A moment hierarchy for Mn₂₀Fe₆ as a disdyakis dodecahedron

Sites 1, 2, 3, 5, 6, 7, 9…13, 15, 16, 17, 19, 20, 21, 23, 25, 26 are Mn³⁺ (s = 2); sites 4, 8, 14, 18, 22, 24 are Fe³⁺ (s = 5/2). H = Σ J Sᵢ·Sⱼ over 72 bonds (model values, cm⁻¹):
J = 30 on 2–4, 2–8, 2–18, 4–6, 4–15, 4–17, 6–8, 6–14, 8–10, 8–12, 10–18, 10–22, 12–14, 12–22, 14–15, 14–25, 15–24, 17–18, 17–24, 18–20, 20–22, 20–24, 22–25, 24–25
J = 20 on 1–4, 1–8, 3–4, 3–18, 4–5, 4–16, 5–14, 7–8, 7–14, 8–9, 8–11, 9–18, 11–22, 13–14, 13–22, 14–26, 16–24, 18–19, 18–21, 19–24, 21–22, 22–23, 23–24, 24–26
J = −8 on the path 9–10–…–13, 1–2, 1–6, 2–3, 2–9, 3–17, 5–6, 5–15, 6–7, 7–12, 10–21, 13–25, 15–16, 15–26, 16–17, 17–19, 19–20, 20–21, 20–23, 23–25, 25–26
It has 4.4×10¹⁸ states and 48 site symmetries. Enclose its ground-state energy E₀.

Bounds are rounded outwards (lower ones down, upper ones up). Gaps and percentages come from the printed bounds.

Luttinger–Tisza. As a matrix, J + diag(μ) ⪰ 0 for μ = 64.4 on {1,3,5,7,9,11,13,16,19,21,23,26}, 132.7 on {2,6,10,12,15,17,20,25} and 165.7 on {4,8,14,18,22,24}. Then H + ½Σ μSᵢ² is a sum of squares, and E₀ ≥ −½Σ μ s(s+1) = −½(12×64.4×6 + 8×132.7×6 + 6×165.7×8.75) ≥ −9852.9. With s² instead, unentangled states have ⟨H⟩ ≥ −6775.7.

Or split H into solvable pieces and their symmetry images, and add up the minima. S(A) sums the spins on the sites A:
  10 S₄·S(1,2,3,5,6,15,16,17) ≥ −10×(5/2)×(16 + 1) = −425 [6 images]
  5 S₄·S(1,2,3,6,15,17) ≥ −5×(5/2)×(12 + 1) = −162.5 [24 images]
  −8 S₁·S₂ ≥ −8×2×2 = −32 [24 images]
Pairs in several pieces get their full J: 10 + 2×5 = 20 on 1–4; 10 + 4×5 = 30 on 2–4 (and pairs equivalent by symmetry). So E₀ ≥ −6×425 − 24×162.5 − 24×32 = −7218. Luttinger–Tisza's optimum would make 10 S₄·S(1,2,3,5,6,15,16,17) ≈ −580, below its minimum.

Matrix-product states of spin 25 keeping 10, 30, 100 and 300 multiplets (77 s) certify E₀ ≤ −7063.5, −7088.0, −7092.1 and −7092.2. From below, minimize ⟨H⟩ over moments that obey ⟨O†O⟩ ≥ 0 for O in a growing span of operators, and two commutator conditions that any ground state meets. Quadratics are Sᵢ·Sⱼ, Sᵢ×Sⱼ and the symmetric traceless tensors SᵢᵃSⱼᵇ (also with i = j). Gaps are relative to the best trial energy, −7092.2:
  the identity and the 26 spins, which is Luttinger–Tisza with the best μ (17 moments, <0.1 s): E₀ ≥ −9846.9, gap 39%
  + quadratics on the 72 bonds (262 moments, 0.4 s): E₀ ≥ −7143.4, gap 0.72%
  + quadratics on 216 pairs within distance 2 (1159 moments, 5 s): E₀ ≥ −7097.2, gap 0.070%
  + quadratics on all 325 pairs (1333 moments, 12 s): E₀ ≥ −7094.6, gap 0.034%
  + ⟨[H, Sᵢ·Sⱼ×Sₖ]⟩ = 0 (1333 moments, 12 s): no gain at this precision
  + ⟨[O†, [H, O]]⟩ ≥ 0 (1333 moments, 39 s): E₀ ≥ −7094.3, gap 0.030%
So −272.86 ≤ E₀/26 ≤ −272.77. Entanglement gains at least −6775.7 + 7092.2 = 316.5 cm⁻¹, and the enclosure's width, 2.1, is 0.66% of that.

The quadratics gain 2752.3 in reaching −7094.6. That bound falls to −7257.9 (6% of the gain lost) without Sᵢ·Sⱼ, falls to −8836.7 (63% of the gain lost) without Sᵢ×Sⱼ and barely changes without the tensors.

Uncertified mean ⟨Sᵢ·Sⱼ⟩ in the last relaxation (trial state in brackets), for 210 of the 325 pairs:
  distance 1: 3.97 (3.97) on 24 pairs like 1–2, −5.24 (−5.24) on 24 pairs like 1–4, −5.30 (−5.30) on 24 pairs like 2–4
  distance 2: 3.96 (3.96) on 24 pairs like 1–3, 3.92 (3.92) on 48 pairs like 1–10, 3.96 (3.96) on 12 pairs like 1–11, −4.80 (−4.81) on 24 pairs like 1–14
  distance 3: 3.92 (3.92) on 24 pairs like 1–13
  distance 4: 3.91 (3.92) on 6 pairs like 1–23
The pieces' gap of 1.8% arises as the trial state's unrounded correlations give 10 S₄·S(1,2,3,5,6,15,16,17) ≈ −421.5 against −425, 5 S₄·S(1,2,3,6,15,17) ≈ −158.4 against −162.5 and −8 S₁·S₂ ≈ −31.76 against −32.

With ⟨H⟩ at most the trial energy, quadratics and commutators certify that in any ground state ⟨Sᵢ·Sⱼ⟩, averaged over the 24 pairs like 1–2, is in [3.96, 3.98], out of [−6, 4]. Likewise 648.9 ≤ S(S+1) ≤ 650.8, so the total spin is 25. As no loop is frustrated, Lieb–Mattis agrees.